Anticommutation bounds for Ising bonds with mixed axes on a sawtooth ring of 7 triangles

With Pauli matrices X, Y, Z on 14 sites, H is the sum of
XᵢXⱼ on i–j = 1–3, 1–14, 8–9, 11–12, 11–13, 13–14
2ZᵢZⱼ on i–j = 1–2, 2–3, 3–4, 3–5, 4–5, 7–8, 7–9, 9–10, 9–11, 10–11, 12–13
YᵢYⱼ on i–j = 1–13, 5–6, 5–7, 6–7
Bound its lowest eigenvalue E₀.

Bounds, including those on the stars' eigenvalues, are rounded outwards (lower ones down, upper ones up). Percentages come from the printed bounds.

The 21 terms alone give E₀ ≥ −10×1 − 11×2 = −32. If strings P anticommute in pairs, (Σ cP)² = Σ c². Split H into such groups, and add up their minima:
  X₁X₃ + 2Z₂Z₃ ≥ −√5
  X₁X₁₄ + 2Z₁Z₂ ≥ −√5
  X₈X₉ + 2Z₉Z₁₀ ≥ −√5
  X₁₁X₁₂ + 2Z₁₀Z₁₁ ≥ −√5
  X₁₁X₁₃ + 2Z₉Z₁₁ ≥ −√5
  X₁₃X₁₄ + 2Z₁₂Z₁₃ + Y₁Y₁₃ ≥ −√6
  2Z₃Z₄ ≥ −2
  2Z₃Z₅ + Y₅Y₇ ≥ −√5
  2Z₄Z₅ + Y₅Y₆ ≥ −√5
  2Z₇Z₈ ≥ −2
  2Z₇Z₉ + Y₆Y₇ ≥ −√5
So E₀ ≥ −8×√5 − √6 − 2×2 ≥ −24.339.

Halving some terms between two groups does better:
  0.5X₁X₃ + 2Z₂Z₃ ≥ −√4.25
  0.5X₁X₃ + 2Z₃Z₄ ≥ −√4.25
  X₁X₁₄ + 2Z₁Z₂ + 0.5Y₁Y₁₃ ≥ −√5.25
  X₈X₉ + 2Z₉Z₁₀ ≥ −√5
  X₁₁X₁₂ + 2Z₁₀Z₁₁ ≥ −√5
  X₁₁X₁₃ + 2Z₉Z₁₁ ≥ −√5
  X₁₃X₁₄ + 2Z₁₂Z₁₃ + 0.5Y₁Y₁₃ ≥ −√5.25
  2Z₃Z₅ + Y₅Y₆ ≥ −√5
  2Z₄Z₅ + 0.5Y₅Y₇ ≥ −√4.25
  2Z₇Z₈ + 0.5Y₅Y₇ ≥ −√4.25
  2Z₇Z₉ + Y₆Y₇ ≥ −√5
So E₀ ≥ −4×√4.25 − 2×√5.25 − 5×√5 ≥ −24.010.

Or split H into stars, each with half of each of one site's bonds. Their lowest eigenvalues are at least −1.501 for {1,13}, −2 for {2,4,10}, −3.042 for {3,9}, −2.237 for {5,7,11}, −1 for {6,14} and −1.119 for {8,12}, so E₀ ≥ −26.035.

From above, take a stabilizer state with X₁₁X₁₂ = X₁₁X₁₃ = X₁₃X₁₄ = Z₁Z₂ = Z₂Z₃ = Z₃Z₄ = Z₇Z₈ = Z₇Z₉ = Z₉Z₁₀ = Y₅Y₆ = −1. The other 11 terms average 0, as each anticommutes with one of these (X₁X₃ with Z₁Z₂, X₁X₁₄ with Z₁Z₂, X₈X₉ with Z₇Z₈, Z₃Z₅ with Y₅Y₆, Z₄Z₅ with Y₅Y₆, Z₉Z₁₁ with X₁₁X₁₂, Z₁₀Z₁₁ with X₁₁X₁₂, Z₁₂Z₁₃ with X₁₁X₁₂, …). So E₀ ≤ −6×2 − 4×1 = −16.

A Lanczos vector on 16,384 states certifies E₀ ≤ −17.13289. Relative to that upper bound, the groups are 40% off, the stars 52% and the stabilizer state 6.6%. A moment bound minimizes ⟨H⟩ requiring only ⟨O†O⟩ ≥ 0, for O in the span of 1 and:
  the 42 single Paulis (57 moments after symmetry): E₀ ≥ −24.501, 43% off
  the 21 terms, knowing only which anticommute (Lovász): E₀ ≥ −23.949, 40% off
  the terms, with their true products (192 moments): E₀ ≥ −17.308, 1.0% off
  + all strings on a site or bond (507 moments, 0.2 s): E₀ ≥ −17.201, 0.40% off
  + products of touching terms (889 moments, 0.6 s): E₀ ≥ −17.13353, 0.0037% off
  + products of any two terms (3817 moments, 21 s): E₀ ≥ −17.13290, <0.001% off

Uncertified means of each type of term:
term | Lovász | last relaxation | a ground state
XX | −0.397 | −0.550 | −0.550
ZZ | −0.919 | −0.574 | −0.575
YY | −0.333 | −0.298 | −0.298